Delsarte–Yudin and Cohn–Woo three-point bounds for 36 particles on the sphere S⁹ with the softened repulsion 1/(r² + 0.5)³

N = 36 classical particles lie on the unit sphere in ℝ¹⁰, and r is the chord between two. The energy E sums 1/(r² + 0.5)³ over all 630 pairs, and E₀ is its minimum.

Bounds are rounded outwards (lower ones down, upper ones up). The percentages that pairs and triples leave or close come from the printed bounds.

With t = x·y = 1 − r²/2, a pair has f(t) = 1/(2.5 − 2t)³. The zonal polynomials of S⁹ are P₁ = t, P₂ = (10t² − 1)/9, P₃ = (4t³ − t)/3, P₄ = (56t⁴ − 24t² + 1)/33, … By the addition theorem, each structure factor S_k = 1 + (1/18) Σ_pairs P_k(t) is a sum of squares. For h = Σ c_k P_k,
E = 648 c₀ − 18 h(1) + Σ_pairs (f − h) + 18 Σ_(k≥1) c_k S_k,
so E₀ ≥ 648 c₀ − 18 h(1) if h ≤ f and c₁, c₂, … ≥ 0.

Where should h touch f? The uniform moments are ⟨t^j⟩ = 0, 1/10, 0, 1/40, … If S₁ to S_m vanished, a particle's 35 partners would have Σ t^j = 36⟨t^j⟩ − 1 = −1, 13/5, −1, −1/10, … up to j = m. Rule m, the Gauss or Radau quadrature for these sums, puts w partners at each root t of a polynomial. As f's derivatives are nonnegative, its Hermite interpolant there is an h ≤ f. Each has c_k ≥ 0, and proves E₀ ≥ 18 Σ w f. The last column is the rule's own 1 + Σ w P_(m+1)(t), which no real configuration can make negative. All entries are calculated from the unrounded t and w.
m | polynomial | t (w) | f(t) | lower bound | S_(m+1)
1 | 35t + 1 | −1/35 (35) | 0.05980 | 37.67 | −2.9
2 | (t + 1)(85t − 4) | −1 (2.53), 0.047 (32.47) | 0.01097, 0.07181 | 42.47 | −2.0
3 | 125t² + 45t − 8 | −0.490 (8.96), 0.130 (26.04) | 0.02371, 0.08909 | 45.575 | 1.1
At m = 4 the rule needs w = −7.5 at t = −1. Rule 3 has S₅ = 1.7, S₆ = 0.88, S₇ = 0.69, S₈ = 1.1, S₉ = 1.1, and nothing negative up to k = 16, so by duality those degrees add nothing.

For an explicit h of degree 3, round the nodes to −0.5, −0.5, 0.1, 0.1 (doubled where h is tangent). Calculated unrounded and shown to 6 decimals, f's divided differences are
order 0: 0.023324, 0.023324, 0.08219, 0.08219
order 1: 0.039983, 0.09811, 0.214407
order 2: 0.096878, 0.193829
order 3: 0.161586
h = 0.023324 + 0.039983(t + 0.5) + 0.096878(t + 0.5)² + 0.161586(t + 0.5)²(t − 0.1)
= 0.063495 + 0.161099t + 0.242305t² + 0.161586t³
= 0.087726 + 0.201495 P₁ + 0.218075 P₂ + 0.12119 P₃.
Here f − h = (t + 0.5)²(t − 0.1)² f⁽⁴⁾(ξ)/24 ≥ 0, h(1) = 0.62849 and E₀ ≥ 45.53.

Could real particles follow rule 3? Call its shells A, B. The polynomials ℓ_a = Σ ℓ_ak P_k that are 1 on shell a and 0 on the others are 0.2101 − 1.6104 P₁, 0.7899 + 1.6104 P₁. Sums of their products would be uniform averages, so a pair in shell c, at t, would carry 36 Σ ℓ_ak ℓ_bk P_k(t)/n_k − ℓ_a(1)δ_bc − ℓ_b(1)δ_ac triangles with the other sides a and b, where n_k = 1, 10 counts harmonics. The table uses the unrounded t and ℓ.
ab on c | Gram determinant | count
AA on A | 0.042 | −0.189
AB on A | 0.565 | 8.154
BB on A | 0.709 | 17.881
AA on B | 0.565 | 2.808
AB on B | 0.709 | 6.157
BB on B | 0.953 | 18.878
The count is negative for AA on A. About one particle, each of its B partners would see others at azimuthal cosines −0.516 (×6.157), 0.115 (×18.878), so (from the unrounded values) their structure factors on S⁸ would start 0, 0, 0.25, 1.17, 1.59, 0.82.

For three distinct particles x, y, z let u = x·y, v = x·z, p = y·z − uv and q = (1 − u²)(1 − v²). The zonal polynomials of the azimuths about x become Q₀ = 1, Q₁ = p, Q₂ = (9p² − q)/8, Q₃ = (11p³ − 3pq)/8, Q₄ = (143p⁴ − 66p²q + 3q²)/80, Q₅ = (39p⁵ − 26p³q + 3pq²)/16, … Averaged over triples, M_k[i, j] = 34⟨u^i v^j Q_k⟩ + ⟨u^(i+j) (1 − u²)^k⟩ is positive semidefinite, by the same addition theorem, and the Gram determinant requires q ≥ p². A semidefinite program adds this up to total degree D, and interval arithmetic verifies its bound.
D | moments | nearest shells t (w) with w > 0.06, uncertified | lower bound | seconds
6 | 22 | −0.49 (8.9), −0.04 (0.5), 0.13 (25.6) | 45.598 | 0.1
8 | 40 | −0.52 (6.8), −0.36 (2.4), 0.13 (25.6), 0.41 (0.1) | 45.695 | 0.4
10 | 66 | −0.77 (0.1), −0.48 (8.9), −0.04 (1.6), 0.14 (24.4) | 45.727 | 0.5
12 | 101 | −0.48 (9.4), 0.14 (25.6) | 45.728 | 5.3
14 | 146 | −0.48 (9.4), 0.14 (25.6) | no gain | 4.5
16 | 203 | −0.48 (9.4), 0.14 (25.6) | no gain | 17

The best of 1000 numerical descents has, numerically, 4 kinds of site (16 + 8 + 8 + 4), with t from −0.745 to 0.306. Its verified energy gives 45.728 ≤ E₀ ≤ 45.909. Random positions average 66.94, so the correlation energy (the amount that the upper bound saves) is 21.03. Pairs alone leave 1.6% of the correlation energy. Triples close 6.9% of that at D = 6, 35.9% at D = 8, 45.5% at D = 10, 45.8% at D = 12, 45.8% at D = 14 and 45.8% at D = 16, leaving 0.86%.

At D = 8 the gain over pairs (uncertified) falls to 45% without M₀, 27% without M₁ and 60% without M₂. It stays above 95% without any one of q ≥ p², M₃ and M₄. At D = 12, S₁ to S₅ are 0, 0, 0.062, 1.0, 1.7 in the relaxed optimum (where 0 means under 10⁻⁴) and 0, 0.013, 0.025, 1.2, 1.5 in the trial. On the trial, the certificate's slack comes from penalized triangles (58%), M₂ (21%), pairs off the contacts (8%), M₁ (7%), M₃ (6%) and smaller terms (under 1%). No pair's slack can exceed the gap, so interval bounds on it show that a ground state has every r ≥ 0.55.